Delsarte–Yudin and Cohn–Woo three-point bounds for 39 particles on the sphere S¹⁰ with the softened repulsion 1/(r² + 2)

N = 39 classical particles lie on the unit sphere in ℝ¹¹, and r is the chord between two. The energy E sums 1/(r² + 2) over all 741 pairs, and E₀ is its minimum.

Bounds are rounded outwards (lower ones down, upper ones up). The percentages that pairs and triples leave or close come from the printed bounds.

With t = x·y = 1 − r²/2, a pair has f(t) = 1/(4 − 2t). The zonal polynomials of S¹⁰ are P₁ = t, P₂ = (11t² − 1)/10, P₃ = (13t³ − 3t)/10, P₄ = (65t⁴ − 26t² + 1)/40, … By the addition theorem, each structure factor S_k = 1 + (2/39) Σ_pairs P_k(t) is a sum of squares. For h = Σ c_k P_k,
E = 760.5 c₀ − 19.5 h(1) + Σ_pairs (f − h) + 19.5 Σ_(k≥1) c_k S_k,
so E₀ ≥ 760.5 c₀ − 19.5 h(1) if h ≤ f and c₁, c₂, … ≥ 0.

Where should h touch f? The uniform moments are ⟨t^j⟩ = 0, 1/11, 0, 3/143, … If S₁ to S_m vanished, a particle's 38 partners would have Σ t^j = 39⟨t^j⟩ − 1 = −1, 28/11, −1, −2/11, … up to j = m. Rule m, the Gauss or Radau quadrature for these sums, puts w partners at each root t of a polynomial. As f's derivatives are nonnegative, its Hermite interpolant there is an h ≤ f. Each has c_k ≥ 0, and proves E₀ ≥ 19.5 Σ w f. The last column is the rule's own 1 + Σ w P_(m+1)(t), which no real configuration can make negative. All entries are calculated from the unrounded t and w.
m | polynomial | t (w) | f(t) | lower bound | S_(m+1)
1 | 38t + 1 | −1/38 (38) | 0.2468 | 182.84 | −2.8
2 | (t + 1)(407t − 17) | −1 (2.48), 0.042 (35.52) | 0.1667, 0.2553 | 184.907 | −1.9
3 | 297t² + 110t − 17 | −0.488 (9.02), 0.117 (28.98) | 0.2010, 0.2656 | 185.4322 | 1.1
At m = 4 the rule needs w = −15 at t = −1. Rule 3 has S₅ = 1.6, S₆ = 0.86, S₇ = 0.76, S₈ = 1.1, S₉ = 1.1, and nothing negative up to k = 16, so by duality those degrees add nothing.

For an explicit h of degree 3, round the nodes to −0.5, −0.5, 0.1, 0.1 (doubled where h is tangent). Calculated unrounded and shown to 7 decimals, f's divided differences are
order 0: 0.2, 0.2, 0.2631579, 0.2631579
order 1: 0.08, 0.1052632, 0.1385042
order 2: 0.0421053, 0.0554017
order 3: 0.0221607
h = 0.2 + 0.08(t + 0.5) + 0.0421053(t + 0.5)² + 0.0221607(t + 0.5)²(t − 0.1)
= 0.2499723 + 0.1254294t + 0.0620499t² + 0.0221607t³
= 0.2556132 + 0.1305434 P₁ + 0.056409 P₂ + 0.0170467 P₃.
Here f − h = (t + 0.5)²(t − 0.1)² f⁽⁴⁾(ξ)/24 ≥ 0, h(1) = 0.459612 and E₀ ≥ 185.431.

Could real particles follow rule 3? Call its shells A, B. The polynomials ℓ_a = Σ ℓ_ak P_k that are 1 on shell a and 0 on the others are 0.194 − 1.6527 P₁, 0.806 + 1.6527 P₁. Sums of their products would be uniform averages, so a pair in shell c, at t, would carry 39 Σ ℓ_ak ℓ_bk P_k(t)/n_k − ℓ_a(1)δ_bc − ℓ_b(1)δ_ac triangles with the other sides a and b, where n_k = 1, 11 counts harmonics. The table uses the unrounded t and ℓ.
ab on c | Gram determinant | count
AA on A | 0.054 | −0.338
AB on A | 0.566 | 8.361
BB on A | 0.721 | 20.616
AA on B | 0.566 | 2.604
AB on B | 0.721 | 6.419
BB on B | 0.962 | 21.558
The count is negative for AA on A. About one particle, each of its B partners would see others at azimuthal cosines −0.509 (×6.419), 0.105 (×21.558), so (from the unrounded values) their structure factors on S⁹ would start 0, 0, 0.24, 1.2, 1.51, 0.82.

For three distinct particles x, y, z let u = x·y, v = x·z, p = y·z − uv and q = (1 − u²)(1 − v²). The zonal polynomials of the azimuths about x become Q₀ = 1, Q₁ = p, Q₂ = (10p² − q)/9, Q₃ = (4p³ − pq)/3, Q₄ = (56p⁴ − 24p²q + q²)/33, Q₅ = (224p⁵ − 140p³q + 15pq²)/99, … Averaged over triples, M_k[i, j] = 37⟨u^i v^j Q_k⟩ + ⟨u^(i+j) (1 − u²)^k⟩ is positive semidefinite, by the same addition theorem, and the Gram determinant requires q ≥ p². A semidefinite program adds this up to total degree D, and interval arithmetic verifies its bound.
D | moments | nearest shells t (w) with w > 0.06, uncertified | lower bound | seconds
6 | 22 | −0.49 (8.9), −0.04 (1.2), 0.12 (27.9) | 185.4346 | 0.2
8 | 40 | −0.53 (7.1), −0.26 (1.9), 0.08 (20.7), 0.2 (8.3) | 185.4454 | 0.1
10 | 66 | −0.54 (6), −0.41 (1.9), 0.02 (13.1), 0.17 (17) | 185.4466 | 0.7
12 | 101 | −0.51 (7.7), −0.002 (11.1), 0.16 (19.2) | 185.4479 | 1.1
14 | 146 | −0.54 (5.9), −0.37 (2.3), 0.03 (13.6), 0.16 (16.2) | 185.4483 | 3.7
16 | 203 | −0.56 (5.5), −0.36 (2.6), −0.01 (7.7), 0.13 (17.5), 0.2 (4.6) | 185.4490 | 13
At D = 12, 14 and 16 the partners aren't all resolved into sharp shells. Each t is a group's mean, and the rms spread about the means is 0.04, 0.04 and 0.03.

The best of 1000 numerical descents has, numerically, 6 kinds of site (12 + 12 + 8 + 4 + 2 + 1), with t from −0.796 to 0.335. Its verified energy gives 185.4490 ≤ E₀ ≤ 185.4672. Random positions average 189.726, so the correlation energy (the amount that the upper bound saves) is 4.259. Pairs alone leave 0.82% of the correlation energy. Triples close 6.9% of that at D = 6, 37.7% at D = 8, 41.1% at D = 10, 44.9% at D = 12, 46.0% at D = 14 and 48.0% at D = 16, leaving 0.43%.

At D = 8 the gain over pairs (uncertified) falls to 73% without M₀, 19% without M₁ and 41% without M₂. It stays above 95% without any one of q ≥ p², M₃ and M₄. At D = 16, S₁ to S₅ are 0, 0.00021, 0.00058, 1.3, 1.5 in the relaxed optimum (where 0 means under 10⁻⁴) and 1.4×10⁻⁸, 0.0014, 0.0030, 1.4, 1.3 in the trial. On the trial, the certificate's slack comes from penalized triangles (70%), M₂ (13%), M₃ (12%) and smaller terms (5%).